Pairing of 39 active spin-½ atoms in shells of an isotropic three-dimensional trap: quasi-spin bounds

The model keeps five levels at ε = 0, 1, 2, 3, 4 (in model units), with room for 1, 3, 6, 10, 15 time-reversed pairs. Of the 39 spin-½ atoms, one in level 3 stays unpaired (seniority 1), and its fixed energy 2 is left out. With p_j pairs in level j, and S₊ = Σ S_j₊ creating a pair in any state,
H = 2 p₂ + 4 p₃ + 6 p₄ + 8 p₅ − G S₊S₋, G = 0.2.
Bound the lowest energy E in this sector.

Bounds are rounded outwards (lower ones down, upper ones up), and the terms that go into them to the safe side. Gaps come from the printed numbers, unless stated otherwise.

Blocking leaves Ω = 1, 3, 5, 10, 15 places for 19 pairs. The levels are quasi-spins 1/2, 3/2, 5/2, 5, 15/2, with S_j₊S_j₋ = p_j(Ω_j − p_j + 1). The Fermi sea p = (1, 3, 5, 10, 0) gives E ≤ 86 − 0.2·(1·1 + 3·1 + 5·1 + 10·1) = 82.2. The total quasi-spin is ≤ 17, so its Casimir gives S₊S₋ ≤ 19·16 = 304 and E ≥ 86 − 0.2·304 = 25.2. The state φ that attains 304 fills each level to 19/34, and has energy (19/34)·206 − 60.8 ≤ 54.4.

Pair vibrations (RPA). Close the lowest four levels, with 19 pairs and energy 86. Let b = S_j₋/√Ω_j above and S_j₊/√Ω_j below. Then b†b is at most the number of excitations and [b, b†] ≤ 1, so Bogoliubov's sum of squares for true bosons, if stable, still bounds H from below. Give the bosons the coupling 0.036, and bound the other 0.164 of G by the Casimir. The modes solve
1/z + 3/(z − 2) + 5/(z − 4) + 10/(z − 6) + 15/(8 − z) = 1/0.036.
At z = 6.77 the left side is at most 0.148 + 0.629 + 1.806 + 12.988 + 12.196 < 1/0.036, so this chemical potential is stable, and the roots below that are ≤ 0.04, 2.11, 4.19 and 6.77. Their shifts from the closed levels give the zero-point energy, so E ≥ 86 − (0.04 − 0) − (2.11 − 2) − (4.19 − 4) − (6.77 − 6) − 0.164·304 ≥ 35.0.

Cauchy–Schwarz. Here the hole ordering S₊S₋ = S₋S₊ + 4 does better. With weights w = 0.025, 0.095, 0.149, 0.291, 0.44 of sum 1, S₋S₊ ≤ Σ S_j₋S_j₊/w_j, so H ≥ Σ f_j(p_j) − 0.8 with convex f_j:
f₁ = −(0.2/0.025)(p + 1)(1 − p), increments 8.0
f₂ = 2 p − (0.2/0.095)(p + 1)(3 − p), increments −0.1, 4.1, 8.3
f₃ = 4 p − (0.2/0.149)(p + 1)(5 − p), increments −0.03, 2.7, 5.3, 8.0, 10.7
f₄ = 6 p − (0.2/0.291)(p + 1)(10 − p), increments 0.5, 1.9, 3.3, 4.6, …, 12.9
f₅ = 8 p − (0.2/0.44)(p + 1)(15 − p), increments 2.1, 3.0, 3.9, 4.8, …, 14.8
The 19 smallest increments end at 8.0 (next: 8.0) and give p = (1, 2, 3, 6, 7), so E ≥ 0 − 2.32 + 1.26 + 16.75 + 26.9 − 0.8 ≥ 41.7.

Two-level pieces. Write H as a sum of four pieces, each with one step of the spectrum and a share of G, so that E is at least the sum of their minima. With q pairs above level k, a piece is tridiagonal in q, for two quasi-spins that Perron–Frobenius makes maximal.
k | piece | quasi-spins | q | lowest ≥
1 | 2 q − 0.002 S₊S₋ | 1/2, 33/2 | 18 to 19 | 35.42
2 | 2 q − 0.034 S₊S₋ | 2, 15 | 15 to 19 | 21.17
3 | 2 q − 0.072 S₊S₋ | 9/2, 25/2 | 10 to 19 | 3.55
4 | 2 q − 0.092 S₊S₋ | 19/2, 15/2 | 0 to 15 | −13.95
Piece 1 has diagonal (35.422, 37.43) and off-diagonal −0.002·(√285). Shifted by −35.42, its pivots are 0.00200, 1.4 > 0.
Piece 2 has diagonal (21.704, 23.636, 25.704, 27.908, 30.248) and off-diagonal −0.034·(√960, √1428, √1404, √912). Shifted by −21.17, its pivots are 0.534, 0.388, 0.277, 0.883, 7.9 > 0.
Summing all four, E ≥ 46.19.

Barta. No off-diagonal element of H is positive, so E is at least the least local energy Hψ/ψ of any ψ > 0. With the amplitude Π x_j^p_j on each placement of the 19 pairs, Hψ/ψ = Σ 2ε_j p_j − G[19 + (Σ p_j/x_j)(Σ (Ω_j − p_j) x_j)]. For x = 1, 0.827, 0.662, 0.527, 0.381, the five lowest of the 498 fillings p and the highest are
(1, 3, 5, 10, 0): 86 − 0.2·(19 + 31.156·5.715) ≥ 46.58
(1, 3, 0, 0, 15): 126 − 0.2·(19 + 43.99765·8.58) ≥ 46.70
(1, 0, 3, 0, 15): 132 − 0.2·(19 + 44.902·9.075) ≥ 46.70
(0, 0, 4, 0, 15): 136 − 0.2·(19 + 45.413·9.413) ≥ 46.70
(1, 2, 1, 0, 15): 128 − 0.2·(19 + 44.2991·8.745) ≥ 46.72
(0, 0, 3, 10, 6): 120 − 0.2·(19 + 39.256·8.234) ≥ 51.55
So E ≥ 46.58.

The projected BCS state (S₁₊ + 0.8 S₂₊ + 0.62 S₃₊ + 0.46 S₄₊ + 0.34 S₅₊)¹⁹|blocked⟩/19! has a squared norm of about 0.000707, the t¹⁹ coefficient of (1 + t) (1 + 0.64 t)³ (1 + 0.3844 t)⁵ (1 + 0.2116 t)¹⁰ (1 + 0.1156 t)¹⁵. It has ⟨p⟩ ≈ 0.870, 2.43, 3.58, 5.78, 6.34 and, from unrounded values, Σ 2ε_j⟨p_j⟩ ≤ 104.573 and ⟨S₊S₋⟩ ≥ 279.3739, so E ≤ 104.573 − 0.2·279.3739 ≤ 48.699. Barta's least and greatest local energies Hψ/ψ for a converged ψ > 0 (498 components, 20 ms) give 48.695 ≤ E ≤ 48.696, with ⟨p⟩ ≈ 0.870, 2.43, 3.58, 5.80, 6.32. That upper bound is a gain of 33.504 on the sea, of which this projected state misses 0.0090%.

The column G = 0.2 gives the gap from each lower bound above to 48.696, as a share of that gain. The other two use their own gains, and retuned, unrounded bounds.
method | G = 0.05 | G = 0.2 | G = 0.8 | time
Casimir | 1288% | 70% | 14% | <1 ms
bosons | 318% | 41% | 8.8% | 0.1 s
Cauchy–Schwarz | 43% | 21% | 20% | 0.1 s
two-level pieces | 143% | 7.5% | 0.50% | 0.1 s
Barta | 239% | 6.3% | 0.33% | 50 ms